Lowest level of a hexomino with free and repulsive walls

A · ·
B C ·
D E F

In the union of these 6 unit squares, a particle has the energy ∫|∇ψ|² + ∮αψ², so that ∂ψ/∂n + αψ = 0 on the boundary. Here α = 3 along the bottom of DEF, the right of A and the top of F; and α = 0 (free, or Neumann) on every other wall. Bound the lowest eigenvalue λ, in the continuum. Also bound s = ∫ψ² over the walls with α = 3, for the normalized ground state.

Bounds are rounded outwards (lower ones down, upper ones up). Gaps and the bounds on s come from the printed numbers.

A constant ψ gives λ ≤ (3×5)/6 = 5/2. Along a straight run of squares, the energy per unit probability is at least the lowest level of an interval with the same length and end coefficients.

direction | runs | length | α at the ends | level ≥
along x | A | 1 | 0, 3 | 1.421
along x | BC | 2 | 0, 0 | 0
along x | DEF | 3 | 0, 0 | 0
along y | ABD | 3 | 0, 3 | 0.222
along y | CE | 2 | 0, 3 | 0.455
along y | F | 1 | 3, 3 | 3.906

No square's two runs are cheaper than B's, so slicing gives λ ≥ 0.222.

From above, try a piecewise bilinear ψ with these corner values:

17  5  ·  ·
18 12 17  ·
16 15  7 −1
 5  4  2  1

Summed over A to F, ∫|∇ψ|² = (618 + 100 + 256 + 732 + 570 + 184)/6 = 410 and ∫ψ² = (6384 + 8416 + 5938 + 3966 + 2040 + 262)/36 = 4501/6. The integral of ψ² is 368/3 where α = 3. So λ ≤ 4668/4501 ≤ 1.038.

Hersch's method gives each shared edge its own number p, and adds p∫ψ² over that edge to the energy on one side and −p∫ψ² on the other, which changes nothing in total. Each square then separates into intervals with these Robin coefficients at their ends (α at walls), and λ is at least the lowest square's level. The table gives each interval's two coefficients and its ground state, with rounded constants and coordinates measured within the square, and adds up the exact levels, each rounded down.

square | x ends: ground state | y ends: ground state | level ≥
A | (0, 3): cos(1.19x) | (−0.55, 0): cosh(0.817(1−y)) | 1.421 − 0.668 = 0.753
B | (0, −0.13): cosh(0.369x) | (0.42, 0.55): cos(0.945y − 0.42) | −0.136 + 0.893 = 0.757
C | (0.13, 0): cos(0.353(1−x)) | (0.82, 0): cos(0.799(1−y)) | 0.124 + 0.637 = 0.761
D | (0, 0.08): cos(0.279x) | (3, −0.42): sin(0.833y + 0.27) | 0.077 + 0.693 = 0.770
E | (−0.08, 1.67): sin(0.964(1−x) + 0.52) | (3, −0.82): sinh(0.404y + 0.14) | 0.929 − 0.163 = 0.766
F | (−1.67, 0): cosh(1.77(1−x)) | (3, 3): sin(1.98y + 0.58) | −3.133 + 3.906 = 0.773

Hence λ ≥ 0.753, set by A. Subdividing tightens this. Each row below uses the optimal p on its grid for the lower bound, and Rayleigh–Ritz with piecewise biquadratic functions for the upper one. Graded parts grow as 1:3:5:… from both ends.

parts per side | numbers p | functions | lower | upper | gap/upper | time
1 | 6 | 37 | 0.761 | 0.874 | 13% | 7 ms
2 equal | 36 | 121 | 0.800 | 0.857 | 6.7% | 10 ms
4 graded | 168 | 433 | 0.830 | 0.847 | 2.0% | 30 ms
8 graded | 720 | 1633 | 0.8405 | 0.8448 | 0.51% | 80 ms
16 graded | 2976 | 6337 | 0.8434 | 0.8445 | 0.13% | 0.3 s

If α = 3 is changed to β, the old ground state shows that the new level is at most 0.8445 + (β − 3)s.

β | lower | upper | hence
1.5 | 0.62353 | 0.62436 | s ≤ 0.148
2.7 | 0.8105 | 0.8123 | s ≤ 0.114
3.3 | 0.8710 | 0.8732 | s ≥ 0.0883
4.5 | 0.9580 | 0.9610 | s ≥ 0.0756

The best biquadratic trial state has s = 0.101, with 52.2% along the right of A, 38.5% along the bottom of DEF and 9.3% along the top of F.